Relaxation rate of a birth–death process with stimulated and spontaneous emission

A count n = 0, 1, 2, … rises by one at rate b(n) = (n + 1) (stimulated and spontaneous emission) and falls by one at rate d(n) = min(n, 1) + 2 max(n − 1, 0) (service + impatience). Bound the generator's gap Δ, with no cut-off on n.

Bounds are rounded outwards (lower ones down, upper ones up). Percentages come from the printed bounds.

For any observable f, the differences f(n+1) − f(n) decay under a tridiagonal matrix whose row n is −d(n), a(n) = b(n) + d(n+1), −b(n+1). Constants drop out, so its lowest level is Δ. A positive trial vector with successive ratios v(n) gives Chen's Barta-type bound Δ ≥ inf κ(n), κ = a(n) − d(n)/v(n−1) − b(n+1)v(n).
With v = 1, κ = 1 for n ≥ 1, and runs 0, 1, 1, 1, 1, 1, …. Its least value is at n = 0, and gives no bound.

From π(n+1)/π(n) = b(n)/d(n+1), the equilibrium π runs 0.28, 0.28, 0.19, 0.11, 0.064, 0.036, 0.019, 0.010, 0.0056, 0.0029, …, with median 1. Hardy's inequality gives Δ ≥ 1/(4B), where B is the largest product of a tail's probability and the resistance Σ1/(πb) between it and the median. From the unrounded π, the largest on each side are 1/b(0) = 1 for n = 0 and 0.253 × 3.57 for n ≥ 3. So Δ ≥ 1/(4 × 1) ≥ 0.250.

To force κ ≥ x, take p(n) = b(n+1)v(n) from the pivots p(n) = a(n) − x − b(n)d(n)/p(n−1):
n | b | d | a | p at x = 0.8, rounded down | at 0.81, up
0 | 1 | 0 | 2 | 1.2 | 1.19
1 | 2 | 1 | 5 | 2.53 | 2.51
2 | 3 | 3 | 8 | 3.64 | 3.61
3 | 4 | 5 | 11 | 4.7 | 4.65
4 | 5 | 7 | 14 | 5.75 | 5.67
5 | 6 | 9 | 17 | 6.8 | 6.67
6 | 7 | 11 | 20 | 7.87 | 7.65
7 | 8 | 13 | 23 | 8.98 | 8.6
8 | 9 | 15 | 26 | 10.1 | 9.5
9 | 10 | 17 | 29 | – | 10.3
10 | 11 | 19 | 32 | – | 10.9
11 | 12 | 21 | 35 | – | 11.1
12 | 13 | 23 | 38 | – | 10.3
13 | 14 | 25 | 41 | – | 6.21
14 | 15 | 27 | 44 | – | −22
As p(8) ≥ b(9), continue with v = 1. Then κ(9 + j) − 0.8 ≥ 0.2 ≥ 0, so Δ ≥ 0.8. The pivot −22 shows that a finite block has a level at or below 0.81, so Δ ≤ 0.81.

The same two tests, with x optimized:
pivots kept | tail v | Δ ≥ | Δ ≤ | width over the best upper bound | seconds
3 | 1 | 0.711 | 1.20 | 61% | 0.02
7 | 1 | 0.7991 | 0.876 | 9.5% | 0.02
10 | 1 | 0.8050 | 0.824 | 2.4% | 0.01
14 | 1 | 0.806102 | 0.8086 | 0.31% | 0.01
17 | 1 | 0.806179 | 0.80665 | 0.058% | 0.01
21 | 1 | 0.806192 | 0.806239 | 0.0058% | 0.02
24 | 1 | 0.806193 | 0.806202 | 0.0011% | 0.02

So 0.806193 ≤ Δ ≤ 0.806202, a width of 0.0011% of the upper bound. Hardy reaches 31% of that bound. The test function n has ⟨b⟩/Var n ≈ 2.72/3.20, about 1.05 times that bound (uncertified).